Bounds on the magnetization of the periodic Anderson model on the zigzag ladder at n = 5/3

Spin-½ electrons move on an infinite one-dimensional lattice. Each site i also has a second orbital, labelled i′. The bonds are of two types:
  α (first neighbours): j–(j+1), with t = 1
  β (second neighbours): j–(j+2), with t = −1
Each site has four bonds.

  H = −Σ_bonds t T_ij + Σ_sites [U₂ d_i′ + ε′ n_i′ − v T_ii′],

with T_ij = Σ_σ (c†_iσ c_jσ + h.c.), n_i = n_i↑ + n_i↓ and d_i = n_i↑ n_i↓. Here U₂ = 8, ε′ = −4 and v = 0.75. There are n = 5/3 electrons per site. Let m be twice the total Sᶻ per site, and e(m) the lowest energy per site at that m. How large can m be in a ground state, with and without a field term −b m?

Bounds are rounded outwards (lower ones down, upper ones up), and the lines' intercepts down; a tiny safety margin can shift even round values. Percentages come from the printed numbers.

Lower bounds come from Anderson's argument. In a symmetry-averaged state equivalent terms have equal means, so one cell of H − μ Σ (n_i + n_i′) − 2bSᶻ has the same mean as any cluster operator h with the same total coefficient for each type of term. That mean is at least the lowest level of h over all particle numbers, or the sum of these if several clusters share h. The coefficients are optimized on the sites 0 1 (I) and 0 2 (II), and then on 0 1 2, there with T_ij and S_i·S_j allowed on further pairs (S_i the spin at i), in 0.9 s a point. Upper bounds are from matrix-product states of bond dimension up to 56. The gap between the two is given relative to the energy 1.031 that the lowest trial state gains over uncorrelated sites, filled at random so as to minimize just the on-site terms. These have energy −4.379.

At m = 1/3, with sites numbered from 1 as listed, the coefficients on two sites, at μ = −3.09 and b = 0, round to
  h on I = −0.37(T_11′ + T_22′)/2 − T_12 + 4(d_1′ + d_2′)/2 − 0.45(n_1′ + n_2′)/2 + 1.55(n_1 + n_2)/2.
  h on II = −0.38(T_11′ + T_22′)/2 + T_12 + 4(d_1′ + d_2′)/2 − 0.46(n_1′ + n_2′)/2 + 1.54(n_1 + n_2)/2.
With 0, 1, 2, … electrons the lowest levels are about 0.00, −0.41, −0.78, −0.935, −0.936, 0.62, 2.32, 4.24, 6.20 on I; 0.00, −0.42, −0.80, −0.958, −0.958, 0.58, 2.28, 4.20, 6.16 on II. The proved minima give e ≥ −0.9356 − 0.9579 − 3.09 × 5/3 ≥ −7.044. A separate certificate, not shown, has less rounded coefficients, and its own minima over all particle numbers give −7.043.

At m = 13/9, the coefficients on two sites, at μ = 0 and b = 4.07, round to
  h on I = −0.375(T_11′ + T_22′)/2 − T_12 + 4(d_1′ + d_2′)/2 − 2(n_1′ + n_2′)/2 − 4.07(Sᶻ_1 + Sᶻ_2)/2 − 4.07(Sᶻ_1′ + Sᶻ_2′)/2.
  h on II = −0.375(T_11′ + T_22′)/2 + T_12 + 4(d_1′ + d_2′)/2 − 2(n_1′ + n_2′)/2 − 4.07(Sᶻ_1 + Sᶻ_2)/2 − 4.07(Sᶻ_1′ + Sᶻ_2′)/2.
The levels are about 0.00, −2.21, −4.24, −6.070, −6.070, −6.070, −4.24, −2.21, 0.00 on I; 0.00, −2.21, −4.24, −6.070, −6.070, −6.070, −4.24, −2.21, 0.00 on II. The proved minima give e ≥ −6.0701 − 6.0701 + 4.07 × 13/9 ≥ −6.262.

The table's other lower bounds, including all those on 3 sites, come from separate certificates that are not shown. Unless stated otherwise, what follows uses the better lower bound in each row. Full polarization is m = 5/3. Each certificate holds at every m, as a line of slope b below e(m).
m | lower bound, 2 sites | lower bound, 3 sites | upper bound | gap | the better bound's line
0 | −7.043 | −5.799 | −5.410 | 38% | −5.799
1/3 | −7.043 | −5.799 | −5.406 | 38% | −5.801 + 0.005m
2/3 | −7.042 | −5.754 | −5.394 | 35% | −5.925 + 0.256m
1 | −6.878 | −5.668 | −5.381 | 28% | −5.93 + 0.262m
4/3 | −6.714 | −5.580 | −5.214 | 35% | −5.942 + 0.271m
13/9 | −6.262 | −5.543 | −5.103 | 43% | −6.316 + 0.535m
5/3 | −5.357 | −5.357 | −4.856 | 49% | –
At full polarization any large enough b will do, so no line is listed.

Without a field, no line may lie above a trial energy at the ground state's m. Here the state with m = 0 reaches −5.410, and the table's lines give no useful limit on m. By convexity and spin reversal e(0) is the minimum, so full polarization costs at least −5.357 + 5.410 = 0.053 and at most −4.856 + 5.799 = 0.943 per site. To beat the state with m = 2/3, saturation needs b ≥ (−5.357 + 5.394) ≥ 0.037.

Convexity also brackets the field that holds a given m between chords (lower limits under 0.01 are left out):
  m = 1/3: b ≤ (−5.214 + 5.799) ≤ 0.59
  m = 2/3: b ≤ (−5.214 + 5.754)/(2/3) ≤ 0.81
  m = 1: b ≤ (−4.856 + 5.668)/(2/3) ≤ 1.22
  m = 4/3: b ≤ (−4.856 + 5.580)/(1/3) ≤ 2.18
  m = 13/9: b ≤ (−4.856 + 5.543)/(2/9) ≤ 3.10